Ising model on the three-layer fcc(111) film, with J₁, J₁′, J₁″, J₂ and h

The infinite three-layer fcc(111) film consists of the integer points (x, y, z) with x − y ≡ z mod 3 and z = 0, 2 (type A) or 1 (type B), with metric R² = x² + xy + y² + 2z². Each site has a spin σ = ±1, and H = Σ J σᵢσⱼ − Σ h σᵢ, counting each pair once, with couplings labelled by symmetry class.

class | R² | example | pairs per site
1 | 3 | (0,0,0) to (1,1,0), A–A | 2
1′ | 3 | (0,0,0) to (1,0,1), A–B | 2
1″ | 3 | (1,0,1) to (0,2,1), B–B | 1
2 | 6 | (0,0,0) to (0,2,1), A–B | 2

Bound the ground-state energy per site, E₀, for (J₁, J₁′, J₁″, J₂, h) = (5, 4, 1, 2, 3), (12, −8, 3, −2, 1), (20, 14, 17, 3, 7) and (3, −2, 3, 1, 16).

With spatial averages M = ⟨σ⟩ and C = ⟨σᵢσⱼ⟩, the energy per site is E = 2J₁C₁ + 2J₁′C₁′ + J₁″C₁″ + 2J₂C₂ − (2/3)hM_A − (1/3)hM_B. An inequality that holds in every state of a small cluster can be averaged over all the cluster's symmetry images. That makes it a linear constraint on these moments in any configuration, periodic or not. Below, a, b, c, … are the values on a cluster's sites, in order, and brackets give the classes of their pairs. Each step adds a constraint that the last optimum violates, and minimizes E again. The steps were picked from a wider search, with the final certificate known.

For (5, 4, 1, 2, 3), E = −2M_A − M_B + 10C₁ + 8C₁′ + C₁″ + 4C₂. Term by term, E ≥ −26 at the moments (M_A, M_B, C₁, C₁′, C₁″, C₂) = (1, 1, −1, −1, −1, −1).
On the pair a (0,0,0), b (1,1,0) [types AA; in class 1], L₁ = ⟨(1−a)(1−b)⟩ = 1 − 2M_A + C₁ ≥ 0. It was −2 at the last optimum; now linear programming gives E ≥ −24 at (0, 1, −1, −1, −1, −1).
On (0,0,0), (0,2,1) [types AB; in class 2], L₂ = ⟨(1−a)(1−b)⟩ = 1 − M_A − M_B + C₂ ≥ 0. It was −1; now E ≥ −23 at (0, 0, −1, −1, −1, −1).
On the equilateral triangle a (0,0,0), b (1,1,0), c (1,0,1) [types AAB; ab in class 1; ac, bc in 1′], ⟨(a+b+c)²⟩ = 3 + 2C₁ + 4C₁′ ≥ 1, as the sum is odd, so L₃ = 1 + C₁ + 2C₁′ ≥ 0. It was −2; now E ≥ −15 at (0, 0, −1, 0, −1, −1).
On (2,−1,0), (0,0,0), (1,1,0) [types AAA; all pairs in class 1], (a+b+c)² ≥ 1 gives L₄ = 1 + 3C₁ ≥ 0. It was −2; now E ≥ −34/3 at (1/3, −1/3, −1/3, −1/3, −1, −1).
On (0,0,0), (1,1,0), (0,2,1) [types AAB; ab in 1; bc in 1′; ac in 2], (a+b+c)² ≥ 1 gives L₅ = 1 + C₁ + C₁′ + C₂ ≥ 0. It was −2/3; now E ≥ −28/3 at (1/3, 1/3, −1/3, −1/3, −1, −1/3).
On (0,0,0), (0,−1,1), (1,0,1) [types ABB; ab, ac in 1′; bc in 1″], (a+b+c)² ≥ 1 gives L₆ = 1 + 2C₁′ + C₁″ ≥ 0. It was −2/3; now E ≥ −26/3 at (1/3, 1/3, −1/3, −1/3, −1/3, −1/3).
On the regular tetrahedron a (2,−1,0), b (0,0,0), c (1,1,0), d (1,0,1) [types AAAB; ab, ac, bc in 1; ad, bd, cd in 1′], ⟨(a+b+c+d−1)²⟩ = 5 − 6M_A − 2M_B + 6C₁ + 6C₁′ ≥ 1, so L₇ = 2 − 3M_A − M_B + 3C₁ + 3C₁′ ≥ 0. It was −4/3; now E ≥ −8 at (−1/3, 1, −1/3, −1/3, −1/3, −1/3).
On the tetrahedron a (0,0,0), b (1,0,1), c (−1,1,1), d (0,2,1) [types ABBB; ab, ac in 1′; bc, bd, cd in 1″; ad in 2], ⟨(a+b+c+d−1)²⟩ = 5 − 2M_A − 6M_B + 4C₁′ + 6C₁″ + 2C₂ ≥ 1, so L₈ = 2 − M_A − 3M_B + 2C₁′ + 3C₁″ + C₂ ≥ 0. It was −8/3; now E ≥ −23/3 at (0, 0, −1/3, −1/3, −1/3, −1/3).
On a (0,0,0), b (1,1,0), c (−1,2,0), d (1,0,1), e (0,2,1) [types AAABB; ab, ac, bc in 1; ad, bd, be, ce in 1′; de in 1″; ae, cd in 2], ⟨(a+b+c+d+e)²⟩ = 5 + 6C₁ + 8C₁′ + 2C₁″ + 4C₂ ≥ 1, so L₉ = 2 + 3C₁ + 4C₁′ + C₁″ + 2C₂ ≥ 0. It was −4/3; now E ≥ −20/3 at (−1/3, 1, −1/3, −1/3, 1, −1/3).
The certificate is E + 20/3 = (1/2)L₂ + (7/6)L₄ + (1/2)L₅ + (1/2)L₇ + (3/2)L₉ + (1/2)(1 − C₁″), in which no term is negative. From above, a search of periodic cells suggests σ = −1 only where 3x + z ≡ 0, 2, 3, 5 mod 9 (9-site cell). Per cell 12 of 18, 12 of 18, 0 of 9 and 12 of 18 pairs are antiparallel, which matches the optimum, so E₀ = −20/3.
Relative to the ordering energy (a uniformly random configuration’s energy minus this one’s), 20/3, the gap went 290%, 260%, 245%, 125%, 70%, 40%, 30%, 20%, 15%, 0, and dropping one constraint reopens it to 30% (L₄), 2.0% (L₅), 10% (L₇) or 15% (L₉). Dropping just L₂ costs nothing. For general couplings the multipliers are h/6 on L₂, (12J₁ − 6J₁′ − 6J₂ − h)/18 on L₄, (24J₂ + h − 12J₁′)/6 on L₅, h/6 on L₇, (6J₁′ − 6J₂ − h)/6 on L₉ and (6J₁′ − 6J₁″ − 6J₂ − h)/6 on (1 − C₁″). Varying h alone, the proof holds for 0 ≤ h ≤ 6.

For (12, −8, 3, −2, 1), E = −(2/3)M_A − (1/3)M_B + 24C₁ − 16C₁′ + 3C₁″ − 4C₂. With L₁ to L₉, E ≥ −848/27 at (1/3, 5/9, −1/3, 1, −1, 1).
On (1,0,1), (0,2,1) [types BB; in class 1″], L₁₀ = ⟨(1−a)(1−b)⟩ = 1 − 2M_B + C₁″ ≥ 0. It was −10/9; now E ≥ −281/9 at (1/3, 0, −1/3, 1, −1, 1).
On the sites of L₃, (a+b−c)² ≥ 1 gives L₁₁ = 1 + C₁ − 2C₁′ ≥ 0. It was −4/3; now E ≥ −185/9 at (1/3, 0, −1/3, 1/3, −1, 1).
On the sites of L₅, (a+b−c)² ≥ 1 gives L₁₂ = 1 + C₁ − C₁′ − C₂ ≥ 0. It was −2/3; now E ≥ −482/27 at (1/3, −1/9, −1/3, 1/3, −1, 1/3).
On the sites of L₆, (b+c−a)² ≥ 1 gives L₁₃ = 1 − 2C₁′ + C₁″ ≥ 0. It was −2/3; now E ≥ −16 at (1/3, 1/3, −1/3, 1/3, −1/3, 1/3).
On the sites of L₇, ⟨(a+b+c−d−1)²⟩ = 5 − 6M_A + 2M_B + 6C₁ − 6C₁′ ≥ 1, so L₁₄ = 2 − 3M_A + M_B + 3C₁ − 3C₁′ ≥ 0. It was −2/3; now E ≥ −428/27 at (1/9, 1/3, −1/3, 1/3, −1/3, 1/3).
On the regular tetrahedron a (0,0,0), b (0,−1,1), c (1,0,1), d (−1,1,1) [types ABBB; ab, ac, ad in 1′; bc, bd, cd in 1″], ⟨(b+c+d−a−1)²⟩ = 5 + 2M_A − 6M_B − 6C₁′ + 6C₁″ ≥ 1, so L₁₅ = 2 + M_A − 3M_B − 3C₁′ + 3C₁″ ≥ 0. It was −8/9; now E ≥ −47/3 at (0, 0, −1/3, 1/3, −1/3, 1/3).
On the sites of L₉, ⟨(a+b+c−d−e)²⟩ = 5 + 6C₁ − 8C₁′ + 2C₁″ − 4C₂ ≥ 1, so L₁₆ = 2 + 3C₁ − 4C₁′ + C₁″ − 2C₂ ≥ 0. It was −4/3; now E ≥ −13 at (0, 0, −1/3, 1/3, −1/3, −1/3).
The certificate is E + 13 = (19/4)L₄ + (23/8)L₁₁ + (3/8)L₁₃ + (7/24)L₁₄ + (5/24)L₁₅ + 2L₁₆. Take σ = −1 only where y ≡ 0, 1 mod 4 (12-site cell). Per cell 16 of 24, 8 of 24, 8 of 12 and 16 of 24 pairs are antiparallel, which matches the optimum, so E₀ = −13.
Relative to the ordering energy, 13, the gap went 142%, 140%, 58%, 37%, 23%, 22%, 21%, 0, and dropping one constraint reopens it to 61% (L₄), 29% (L₁₁), 1.9% (L₁₃), 2.0% (L₁₄), 1.4% (L₁₅) or 21% (L₁₆). The simpler choice of σ = −1 only where 3x + z ≡ 0, 2 mod 9 (9-site cell) has moments (1/3, 1, −1/3, 1/3, 1, 1/3), so the certificate's nonzero terms are L₁₃ = 4/3 and L₁₅ = 4/3, and it lies (3/8)·(4/3) + (5/24)·(4/3) = 7/9 above the lower bound.

For (20, 14, 17, 3, 7), E = −(14/3)M_A − (7/3)M_B + 40C₁ + 28C₁′ + 17C₁″ + 6C₂. With L₁ to L₁₆, E ≥ −91/3 at (1/5, −2/5, −1/3, 0, −1, 0).
On (1,0,1), (2,1,1), (0,2,1) [types BBB; all pairs in class 1″], (a+b+c)² ≥ 1 gives L₁₇ = 1 + 3C₁″ ≥ 0. It was −2; now E ≥ −955/36 at (−1/12, 1/4, −1/3, −1/3, −1/3, 1/3).
On the sites of L₁₅, ⟨(a+b+c+d−1)²⟩ = 5 − 2M_A − 6M_B + 6C₁′ + 6C₁″ ≥ 1, so L₁₈ = 2 − M_A − 3M_B + 3C₁′ + 3C₁″ ≥ 0. It was −2/3; now E ≥ −79/3 at (0, 0, −1/3, −1/3, −1/3, 1/3).
The certificate is E + 79/3 = (43/8)L₃ + (85/12)L₄ + (35/24)L₇ + 3L₉ + (35/8)L₁₇ + (7/24)L₁₈. Take σ = −1 only where y + 2z ≡ 0, 1 mod 4 (12-site cell). Per cell 16 of 24, 16 of 24, 8 of 12 and 8 of 24 pairs are antiparallel, which matches the optimum, so E₀ = −79/3.
Relative to the ordering energy, 79/3, the gap went 15%, 0.74%, 0, and dropping one constraint reopens it to 18% (L₄), 4.9% (L₇), 15% (L₉), 15% (L₁₇) or 0.74% (L₁₈). Dropping just L₃ costs nothing. As M_B = (3/8)L₃ − (1/4)L₄ + (1/8)L₇ + (3/8)L₁₇ − (3/8)L₁₈, any configuration within ε of E₀ has −(9/7)ε ≤ M_B ≤ (3/35)ε.

For (3, −2, 3, 1, 16), E = −(32/3)M_A − (16/3)M_B + 6C₁ − 4C₁′ + 3C₁″ + 2C₂. With L₁ to L₁₈, E ≥ −47/5 at (2/5, 2/5, −1/5, 1/5, −1/5, −1/5).
On the regular octahedron a (0,0,0), b (1,1,0), c (−1,2,0), d (1,0,1), e (−1,1,1), f (0,2,1) [types AAABBB; ab, ac, bc in 1; ad, ae, bd, bf, ce, cf in 1′; de, df, ef in 1″; af, be, cd in 2], ⟨(a+b+c+d+e+f−3)²⟩ = 15 − 18M_A − 18M_B + 6C₁ + 12C₁′ + 6C₁″ + 6C₂ ≥ 1, so L₁₉ = 7 − 9M_A − 9M_B + 3C₁ + 6C₁′ + 3C₁″ + 3C₂ ≥ 0. It was −4/5; now E ≥ −28/3 at (1/2, 1/2, 0, 1/3, 0, 0).
The certificate is E + 28/3 = 3L₁ + (7/4)L₂ + L₁₀ + (11/12)L₁₄ + (7/12)L₁₅ + (1/12)L₁₉. Take σ = −1 only at (0,0,0), (1,3,1), (1,2,2), with periods (2,2,0), (−2,4,0) (12-site cell). Per cell 12 of 24, 8 of 24, 6 of 12 and 12 of 24 pairs are antiparallel, which matches the optimum, so E₀ = −28/3.
Relative to the ordering energy, 28/3, the gap went 0.71%, 0, and dropping one constraint reopens it to 11% (L₁), 25% (L₂), 2.4% (L₁₀), 4.4% (L₁₄), 2.8% (L₁₅) or 0.71% (L₁₉). For general couplings the multipliers are h − 4J₁ − J₁′ − 3J₂ on L₁, (4J₂ + 3h − 12J₁ − 8J₁′ − 6J₁″)/8 on L₂, (h − 2J₁′ − 4J₁″ − 6J₂)/2 on L₁₀, (36J₁ − 6J₁″ + 12J₂ − 5h)/24 on L₁₄, (18J₁″ + 12J₂ − 12J₁ − h)/24 on L₁₅ and (12J₁ + 8J₁′ + 6J₁″ + 12J₂ − 3h)/24 on L₁₉. Varying h alone, the proof holds for 14 ≤ h ≤ 50/3. Above 50/3 the structure is beaten by σ = +1 everywhere, with moments (1, 1, 1, 1, 1, 1).

The searches whose results were kept took 0.6 s.